Laser alignment of cyclohepta-2,4,6-trien-1-one at 20 GW/cm²

Treat cyclohepta-2,4,6-trien-1-one (SMILES O=c1cccccc1) as a rigid rotor with polarizabilities 17.94, 14.62 and 7.22 Å³ along its principal axes of inertia a, b and c (B3LYP/def2-SVPD), in a linearly polarized, nonresonant laser. With no angular momentum about the polarization, a state is a function of the polarization's direction n = (x, y, z) in that frame. In GHz, with L = −i n×∇ on the unit sphere, rounded rotational constants, a coupling of 0.3163 per Å³·GW/cm² and an isotropic shift dropped,

H = 3.72 L_x² + 2.01 L_y² + 1.3 L_z² − 67.8x² − 46.8y².

Ignoring nuclear spin, bound the ground level E, the distance δ to the lowest level that is odd under n → −n, and the alignment ⟨x²⟩. All claims are about this model, not about experiment.

Bounds, including derived ones, are rounded outwards (lower ones down, upper ones up). Percentages come from the printed numbers.

Write X = x², Y = y² and Z = z², so that X + Y + Z = 1. Since ‖(iL_x − w·yz)ψ‖² ≥ 0, L_x² ≥ w(Z − Y) − w²YZ for any real w, and cyclically for the other axes. The choices w = (−1.65, 5.12, −3.58) give

3.72 L_x² ≥ −6.138(Z − Y) − 10.1277YZ,
2.01 L_y² ≥ 10.2912(X − Z) − 52.690944ZX,
1.3 L_z² ≥ −4.654(Y − X) − 16.66132XY,

so H ≥ U ≈ −52.855X − 45.316Y − 16.429Z − 10.128YZ − 52.691ZX − 16.661XY. A quadratic on a triangle is lowest at a corner, or at a stationary point of an edge or of the inside. The corners give −52.855, −45.316 and −16.429, and the stationary points −54.110 at (0.846, 0, 0.154) and −54.104 at (0.726, 0.274, 0). Hence E ≥ −54.12, where the potential alone gives −67.8.

The table shows what each square is worth, with the other w's optimized again. If the w's add to zero, U is the local energy of the exponential of a quadratic form, as in Barta's method. Slack is the distance to the best upper bound below, −52.697592167, relative to the zero-point energy 15.1.

choice | bound | slack
all three free | −54.12 | 9.4%
sum zero: (−1.58, 5.1, −3.52) | −54.13 | 9.5%
without 3.72 L_x² | −54.53 | 12%
without 2.01 L_y² | −61.25 | 57%
without 1.3 L_z² | −56.77 | 27%

Here the third free parameter gains almost nothing over Barta's form.

From above, |x|⁴ has ⟨x²⟩ = 9/11 and energy 3.31·16/7 − 67.8·9/11 − 46.8/11, so E ≤ −52.16, too high by 3.6% of the zero-point energy. To converge, keep the spherical harmonics of one parity up to degree J (Ritz's upper bound), and among the rest replace the potential by −67.8. That lowers H and leaves only degree J + 2 coupled, while higher degrees lie above 1.3(J + 4)(J + 5) − 67.8.

J (even, odd) | E | odd level | δ | time
0, 1 | [−67, −38] | [−60, −46] | [−22, 21] | 10 ms
2, 3 | [−54.7, −50.9] | [−52.95, −52.18] | [−2.1, 2.6] | 10 ms
4, 5 | [−52.74, −52.61] | [−52.635, −52.618] | [−0.03, 0.13] | 10 ms
6, 7 | [−52.6980, −52.6963] | [−52.63068, −52.63053] | [0.0656, 0.0675] | 20 ms
8, 9 | [−52.6975936, −52.6975836] | [−52.63065186, −52.63065123] | [0.066931, 0.066943] | 30 ms
10, 11 | [−52.697592201, −52.697592167] | [−52.630651782, −52.630651778] | [0.0669403, 0.0669405] | 40 ms

This passes the three squares at J = 4. Without the laser δ would be 3.31, so it is now 0.020 of that. E is concave in the coefficient 67.8 of −x², with slope −⟨x²⟩. It is at least −52.1481 at 67.1 and −53.2491 at 68.5, and at most −52.6975 midway. So (−52.1481 + 52.6975)/0.7 ≤ ⟨x²⟩ ≤ (−52.6975 + 53.2491)/0.7, and the a axis of cyclohepta-2,4,6-trien-1-one has 0.7848 ≤ ⟨x²⟩ ≤ 0.7880. The last Ritz state has means (0.786, 0.125, 0.089) for (X, Y, Z), uncertified.

Gaps and ratios use the printed bounds unless stated. Intermediate decimals and uncertified values are each rounded from full precision.